Sums of squares for a spin-½ chain with XXZ and Z terms

Each site n ∈ ℤ has a spin ½, with Pauli matrices Xₙ, Yₙ, Zₙ, and

H = Σₙ [−XₙXₙ₊₁Zₙ₊₂ + 0.5 Zₙ].

Bound the ground-state energy per site, e, by writing H as a constant plus squares.

Bounds are rounded outwards (lower ones down, upper ones up), but values after ≈ are rounded to the nearest. Gaps come from the printed numbers.

Term by term, e ≥ −1.5. Anticommuting terms do better, with a term shared among its translates where that helps: (−0.5X₁X₂Z₃ − 0.5X₂X₃Z₄ + 0.5Z₂)² = 0.75, so e ≥ −√0.75 ≥ −0.867.

A square A†A has a nonnegative mean, and a Pauli string's lies in [−1, 1]. Write ≃ for equality once summed over translates.
A = 7 + 5Z₂ + 2X₂X₃ − 3X₁X₂Z₃ − 2X₂X₃Z₄ has A†A = 91 + 70Z₂ − 8Z₄ + 28X₂X₃ − 42X₁X₂Z₃ − 28X₂X₃Z₄ ≃ 91 + 62Z₁ + 28X₁X₂ − 70X₁X₂Z₃.
B = 4 + 2Z₃ − X₁X₂Z₃ − 2X₂X₃Z₄ − 2X₃X₄Z₅ has B†B = 29 + 16Z₃ − 4X₁X₂ − 8X₁X₂Z₃ − 16X₂X₃Z₄ − 16X₃X₄Z₅ ≃ 29 + 16Z₁ − 4X₁X₂ − 40X₁X₂Z₃.
The summand of H is then ≃ (1/350) A†A + (1/50) B†B − 21/25 + (1/350) Z₁, so e ≥ −21/25 − 1/350 = −59/70 ≈ −0.8429.

Matrix-product states of bond dimension χ give e ≤ −0.769 (χ = 2), −0.7954 (χ = 4) and −0.7960 (χ = 8 to 32). From its unrounded means, the best has ⟨A†A⟩ = 3.64 and ⟨B†B⟩ = 1.785. With their weights these contribute 0.0104 + 0.0357 = 0.0461 to its excess of about 0.0469 over −59/70, and the leftover strings the rest. The best product state found has −0.7071, which puts the correlation energy at about 0.0889. Gaps to −0.7960 below are fractions of that.

A semidefinite program finds the best squares built from all strings, of limited length, in a window of sites, with leftover terms of H bounded by their size:

most factors | most sites spanned | window | strings | e ≥ | gap | time
1 | 1 | 4 | 13 | −1.5 | 792% | 0.02 s
1 | 1 | 12 | 37 | −1.5 | 792% | 0.02 s
2 | 2 | 4 | 40 | −0.867 | 80% | 0.03 s
2 | 2 | 10 | 112 | −0.847 | 57% | 0.1 s
2 | 3 | 6 | 100 | −0.823 | 30% | 0.1 s
3 | 3 | 4 | 112 | −0.867 | 80% | 0.07 s
3 | 3 | 6 | 208 | −0.7998 | 4.3% | 0.7 s
2 | 3 | 10 | 184 | −0.820 | 27% | 0.5 s
3 | 3 | 8 | 304 | −0.7979 | 2.1% | 3 s
3 | 4 | 6 | 397 | −0.7993 | 3.7% | 3 s

So −0.7979 ≤ e ≤ −0.7960. The lower bound comes from the row (3, 3, 8), by a separate certificate that is not printed.

uncertified mean | best row's optimum | trial state
XₙXₙ₊₁Zₙ₊₂ | 0.433 | 0.426
Zₙ | −0.729 | −0.741
XₙXₙ₊₁ | −0.413 | −0.416